Onsager's bound for 48 line charges in a round harmonic trap

48 classical line charges (or point vortices) move in a plane: 40 of kind A (charge q = 1, stiffness s = 1) and 8 of kind B (charge q = 3, stiffness s = 2). A pair at distance r has the energy −qq′ ln r, and the trap gives each particle qsρ²/2, where ρ is its distance from the centre. Enclose the lowest energy E₀.

Bounds are rounded outwards (lower ones down, upper ones up). Percentage gaps come from the printed bounds.

Onsager's idea is to smear each charge over a disc of radius a. By Newton's theorem that can only lower the repulsions, and it adds the self-energy q²(1/8 − ½ ln a). The result is a charged fluid, whose energy is convex in its density, so it can't lie below the fluid's equilibrium.

The fluid. A layer that encloses the charge y balances at ρ² = y/s, and adds (y/2)(1 − ln(y/s)) per unit charge, whose integral is y²(3/8 − ¼ ln(y/s)). Stiffer kinds lie inside, with empty gaps between them.
kind | y | ρ | energy
B | 0 to 24 | 0 to 3.464 | −141.8266
A | 24 to 64 | 4.899 to 8 | −2481.0565
The total is −2622.8831.

Smearing also raises a particle's trap energy by (1/4)qsa². The two costs are least at a² = q/s, when the disc has the fluid's density, and then total q²(3/8 − ½ ln a). The table uses the unrounded a.
kind | a | cost each | cost in all
A | 1 | 0.375 | 15.0000
B | 1.2247 | 2.462704 | 19.7016
Subtracting 34.7016 gives E₀ ≥ −2657.585.

The best of 300 numerical descents gives −2657.585 ≤ E₀ ≤ −2656.744. Its particles lie at these ρ:
kind | fluid | crystal | 2a | median distance to the nearest particle of any kind
A | 4.90–8.00 | 17 at 5.62–5.70, 23 at 7.19–7.24 | 2.00 | 1.65
B | 0.00–3.46 | 1 at 0.0004, 7 at 2.45 | 2.45 | 2.13

Overlapping discs account for 12.7% of the gap (uncertified, from unrounded values): 42 AA pairs within 2.00, the closest at 1.60 (5.7%) and 9 BB pairs within 2.45, the closest at 2.13 (7.0%). The rest is the smeared crystal's energy above the fluid's. Relative to Σq² = 112, the gap is 0.75%. Other shapes, each at its best size, do no better:
smearing | lower bound | gap
hollow rings | −2663.00 | 5.6%
Gaussian clouds | −2659.75 | 2.7%
discs of one radius, 1.128 | −2658.14 | 1.2%